Slowest relaxation of a stirred mixture of 3 species

N particles react by
2A ⇌ 2B, k = 2 forward, 2 back
2A ⇌ B + C, k = 1 forward, 1 back
A + C ⇌ B + C, k = 2 forward, 2 back
A + C ⇌ 2C, k = 1 forward, 1 back
2B ⇌ 2C, k = 2 forward, 2 back
at rates k·nn′/N, or k·n(n − 1)/N for like reactants. Bound the master equation's least nonzero decay rate Δ, over all compositions, as N → ∞.

All bounds are rounded outwards (lower ones down, upper ones up). The percentage width comes from the printed bounds.

Write dp/dt = −Hp/N. Detailed balance holds at A:B:C = 1:1:1, so H is similar to a sum of positive terms hᵢⱼ, one for each pair of particles. Two particles: H = [[6,0,−4,−1,0], [0,3,0,−2,−2], [−4,0,8,0,−4], [−2,−2,0,3,0], [0,−1,−4,0,6]] on AA,AC,BB,BC,CC; and H = 0 on any other pair. So a pair term has norm at most 12.816.

Upper bounds. The fractions obey a′ = −6a² − 3ac + 4b² + 4bc + c², b′ = 5a² + 2ac − 8b² − 3bc + 4c², c′ = a² + ac + 4b² − bc − 5c². Near an equilibrium, linear observables are eigenfunctions up to an error of order 1/√N, so each nonzero eigenvalue x of the linearized dynamics is at least Δ. Its matrix is minus the Jacobian. For example, by composition A:B:C,
1:1:1 has [[15,−12,−3], [−12,19,−7], [−3,−7,10]]/3, x(3x² − 44x + 141) = 0, so Δ ≤ (22 − √61)/3 ≤ 4.730.

Lower bounds. H² sums products of pair terms that coincide (≥ 0), share one particle (T) or are disjoint (R ≥ 0). If T + tR ≥ κH for n particles and some fixed t, averaging over the n-subsets of N particles gives T + tR(n − 3)/(N − 3) ≥ κH(N − 2)/(n − 2). For large N the left side is at most H², so Δ ≥ κ/(n − 2). For n = 3, κ is the least generalized eigenvalue away from the zero mode. On the class of connected states on which H acts:
AAA,AAB,AAC,ABB,ABC,ACC,BBB,BBC,BCC,CCC: H = [[18,0,0,−4,−1,0,0,0,0,0], [0,6,0,0,0,0,−12,−2,0,0], [0,0,12,0,−2,−2,0,−4,−2,0], [−12,0,0,8,0,−4,0,0,0,0], [−6,0,−4,0,6,0,0,−4,−2,0], [0,0,−2,−4,0,12,0,0,−4,−6], [0,−4,0,0,0,0,24,0,−4,0], [0,−2,−4,0,−2,0,0,14,0,−12], [0,0,−2,0,−1,−4,−12,0,12,0], [0,0,0,0,0,−2,0,−4,0,18]], T = [[216,0,0,−48,−15,0,0,4,2,0], [0,34,8,0,2,0,−192,−22,32,24], [0,8,92,0,−14,−26,24,−40,−18,12], [−144,0,0,32,8,−24,0,0,16,24], [−90,4,−28,16,30,12,0,−40,−10,48], [0,0,−26,−24,6,108,48,24,−68,−126], [0,−64,8,0,0,16,384,0,−88,0], [12,−22,−40,0,−20,24,0,146,0,−216], [6,32,−18,16,−5,−68,−264,0,130,12], [0,8,4,8,8,−42,0,−72,4,222]], κ = −2.253
That proves nothing.

Lower bounds on Δ as n grows. Knabe's version uses only the n-particle gap ε and the pair term's norm, and the other columns are κ/(n − 2):
n | largest matrix | gap ε of H ≥ | Knabe (ε − 12.816)/(n − 2) | t = 0 | t = 1 | t = 100 | seconds
3 | 10 | 3.096 | none | fails (≈ −2.3) | fails (≈ −2.3) | fails (≈ −2.3) | 0.02
4 | 15 | 6.976 | none | fails (≈ −0.81) | 0.927 | 2.93 | 0.02
5 | 21 | 12.15 | none | 0.656 | 2.44 | 4.702 | 0.02
7 | 36 | 26.15 | 2.6668 | 1.45 | 3.79 | 4.716 | 0.03
10 | 66 | 40.64 | 3.478 | 1.89 | 4.17 | 4.7226 | 0.04
15 | 136 | 64.44 | 3.97 | 2.18 | 4.39 | 4.7256 | 0.09
25 | 351 | 111.8 | 4.30 | 2.38 | 4.54 | 4.7276 | 0.6

So 4.7276 ≤ Δ ≤ 4.730, a width of 0.051% of the upper bound. A worst state (uncertified) at n = 25, t = 100 has mean composition 33:32:35%, against 33:33:33% (100% in all before rounding) for the best equilibrium above.